The anatomy of a DQG certificate for H₂BSe with B–Se at 3.7 Å, (11e, 10o)

The model geometry is planar C2v, with these bond lengths in Å: B–Se 1.86; each B–H 1.21. Angle: H1–B–H2 121°. From there B–Se is set to 3.7 Å, the pieces moving rigidly. H is the Coulomb Hamiltonian of 11 electrons in the 10 natural orbitals of a ²B₂ CASSCF/def2-SVP solution, with 15 inner orbitals (8 a₁, 1 a₂, 3 b₁, 3 b₂) kept full. This finite model is defined by its integrals in double precision, and its lower bounds say nothing about the continuum.

Orbitals (C2v labels; main atomic weights; outer means beyond the valence shells):
1 (a₁): Se 4s
2 (b₁): Se 4pπ
3 (a₁): σ(B–H); H 1s 49%, B 2s 44%
4 (b₂): σ(B–H); B 2p 50%, H 1s 49%
5 (a₁): σ(B–Se); Se 4p 56%, B 2p 34%
6 (b₂): Se 4p
7 (a₁): σ*(B–Se); Se 4p 44%, B 2p 41%
8 (a₁): σ*(B–H); H 1s 48%, B 2s 33%
9 (b₂): σ*(B–H); H 1s 50%, B 2p 46%
10 (b₁): outer Se d

The determinant Φ with occupations |2222210000⟩ and unpaired spins up lies at −2425.1654 hartree. E is H's lowest doublet eigenvalue, in millihartree (mEh) from there, and −E will be called the correlation energy. Which spin and symmetry blocks of the D, Q and G conditions carry the lower bound, and which squares hold its slack?

Energy bounds are rounded outwards (lower ones down, upper ones up). The gaps and percentages that follow come from the printed numbers, except the channels' shares in Φ and Ψ, which are rounded to add up to 100%.

⟨H⟩ is linear in the one- and two-electron density matrices (the moments), so its minimum under conditions that every state obeys is a lower bound, here certified in interval arithmetic. The minimizing moments are called the optimum. With annihilators a, occupations n = a†a and their total N, ⟨B†B⟩ ≥ 0 for any linear combination B of monomials aa (D), a†a† (Q) or a†a (G). The moments are averaged over the doublet (Φ's and Ψ's below, too), and obey the sum rules ⟨S²⟩ = 3/4 and ⟨X(N − 11)⟩ = 0 for X = 1 or a†a. So the 11 electrons form 35/2 singlet and 75/2 triplet pairs, and the 9 holes 12 and 24. The singlet operators are P(p,q) = (a_p↑a_q↓ + a_q↑a_p↓)/√2, P(p,p) = a_p↑a_p↓ and C(p,q) = (a†_p↑a_q↑ + a†_p↓a_q↓)/√2, and the triplets are represented by R(p,q) = a_p↑a_q↑ and M(p,q) = a†_p↑a_q↓. Each condition thus splits into a singlet and a triplet channel, which are matrices with a row for each operator.

Full CI (7,028 ²B₂ functions) gives a state Ψ with the leading weights |2222210000⟩ 0.609, |2222012000⟩ 0.217, |2222111000⟩ 0.146, |2211210110⟩ 0.0040, |1122211001⟩ 0.0034, |2220210020⟩ 0.0022 and occupations 1.994, 1.990, 1.985, 1.978, 1.404, 1.000, 0.603, 0.019, 0.018, 0.010. Another doublet lies only about 2.3 mEh higher, so an optimum may resemble a mixture of states more than Ψ. Ψ proves E ≤ −136.94 and is numerically exact, so a lower bound's gap to that is its own slack. DQG gives E ≥ −155.34 in 0.5 s, a gap of 18.40 mEh, or 13% of the correlation energy.

The multipliers found write H − L = Σ w B†B, with L the bound and w ≥ 0 in mEh, up to the sum rules and the spin average. So in Φ the squares add up to −L = 155.34 mEh. These are the largest, with the leading terms of each normalized B (all such details are uncertified).
block | terms of B that annihilate Φ | its other terms | w | ⟨B†B⟩ in Φ | product
G singlet A₁ | 0.41 C(10,10) − 0.37 C(9,9) − 0.35 C(8,8) + … | −0.35 C(4,4) − 0.33 C(3,3) + 0.31 C(1,1) + 0.24 C(2,2) + 0.23 C(6,6) + … | 1601 | 0.031 | 49.6
G singlet A₁ | 0.77 C(4,9) − 0.55 C(3,8) + … | 0.09 C(5,5) + 0.09 C(9,4) − 0.08 C(7,5) − 0.08 C(4,4) − 0.08 C(8,3) + … | 653 | 0.022 | 14.4
G triplet A₁ | 0.81 M(4,9) − 0.56 M(3,8) + … | −0.07 M(9,4) + 0.06 M(8,3) − 0.04 M(8,5) + 0.02 M(7,5) + … | 676 | 0.011 | 7.44
Q singlet B₂ | 0.79 P†(5,6) + … | 0.59 P†(6,7) + … | 44.2 | 0.17 | 7.51
That is 51% of the sum.

In Ψ they add up to the gap, and the bound would be exact if every B annihilated Ψ. These are the largest there.
block | terms of B that annihilate Φ | its other terms | w | ⟨B†B⟩ in Ψ | product
G triplet A₁ | 0.97 M(10,10) − 0.23 M(1,1) + … | none above 0.01 | 593 | 0.0024 | 1.42
G triplet B₁ | 0.99 M(1,10) + … | −0.07 M(7,2) − 0.02 M(10,1) | 1108 | 0.0012 | 1.33
G triplet A₁ | 0.59 M(5,7) − 0.50 M(5,5) + 0.29 M(7,7) + … | −0.32 M(7,5) − 0.17 M(6,6) + … | 33.7 | 0.035 | 1.18
D singlet A₁ | 0.98 P(10,10) + … | 0.10 P(2,2) + 0.08 P(5,5) + 0.03 P(1,1) | 297 | 0.0029 | 0.861
That is 26% of the sum.

Each channel's share of those two sums, over all its squares before rounding, and the bound without it:
channel | rows | in Φ | in Ψ | E ≥ without it | factor on the gap
D singlet | 55 | 10% | 8% | −159.6 | ×1.23
D triplet | 45 | < 1% | 3% | −156.40 | ×1.06
Q singlet | 55 | 20% | 13% | −208.9 | ×3.91
Q triplet | 45 | < 1% | 3% | −155.45 | ×1.01
G singlet | 100 | 54% | 31% | −1802 | ×90.5
G triplet | 100 | 16% | 42% | −174.3 | ×2.03

Without the G singlet, the optimum violates G, for example on orbitals 2 [Se 4pπ] and 9 [σ*(B–H)]. For B = a†₂↑a₉↑, B†B = (1−n₂↑)n₉↑ = n₉↑ − n₂↑n₉↑ has the rounded mean 0.000 in Ψ, but −0.176 in that optimum.

Without the Q singlet, the optimum violates Q, for example on orbital 2 [Se 4pπ]. For B = a†₂↑a†₂↓, B†B = (1−n₂↑)(1−n₂↓) = 1 − n₂↑ − n₂↓ + n₂↑n₂↓ has the mean 0.002 in Ψ, but −0.115 in that optimum.

Without the G triplet, the optimum violates G, for example on orbital 10 [outer Se d]. For B = a†₁₀↑a₁₀↓, B†B = (1−n₁₀↑)n₁₀↓ = n₁₀↓ − n₁₀↑n₁₀↓ has the mean 0.003 in Ψ, but −0.009 in that optimum.

Without the D singlet, the optimum violates D, for example on orbitals 5 [σ(B–Se)], 7 [σ*(B–Se)] and 9 [σ*(B–H)]. Take B₁ = a₅↓a₅↑, B₂ = a₇↓a₇↑ and B₃ = a₉↓a₉↑.
rounded mean of | Ψ | optimum
B₁†B₁ = n₅↑n₅↓ | 0.625 | 0.698
B₂†B₂ = n₇↑n₇↓ | 0.224 | 0.231
B₃†B₃ = n₉↑n₉↓ | 0.004 | 0.008
B₁†B₂ = a†₅↑a†₅↓a₇↓a₇↑ | −0.371 | −0.400
B₁†B₃ = a†₅↑a†₅↓a₉↓a₉↑ | −0.001 | −0.039
B₂†B₃ = a†₇↑a†₇↓a₉↓a₉↑ | 0.001 | −0.018
For B = B₁ + 2B₂ + 2B₃, the last column gives ⟨B†B⟩ = 0.698 + 4×0.231 + 4×0.008 − 4×0.400 − 4×0.039 − 8×0.018 = −0.246, against 0.057 in Ψ.

Without the D triplet, the optimum violates D, for example on orbitals 4 [σ(B–H)] and 9 [σ*(B–H)]. For B = a₉↑a₄↑, B†B = n₄↑n₉↑ has the mean 0.0026 in Ψ, but −0.0014 in that optimum.

Dropping a single symmetry block of G gives these lower bounds, and factors on the gap.
symmetry | rows | singlet | triplet
A₁ | 38 | −1801 (×90.4) | −167.4 (×1.66)
A₂ | 12 | −155.75 (×1.02) | −155.69 (×1.02)
B₁ | 20 | −158.3 (×1.16) | −162.8 (×1.41)
B₂ | 30 | −160.5 (×1.28) | −157.4 (×1.11)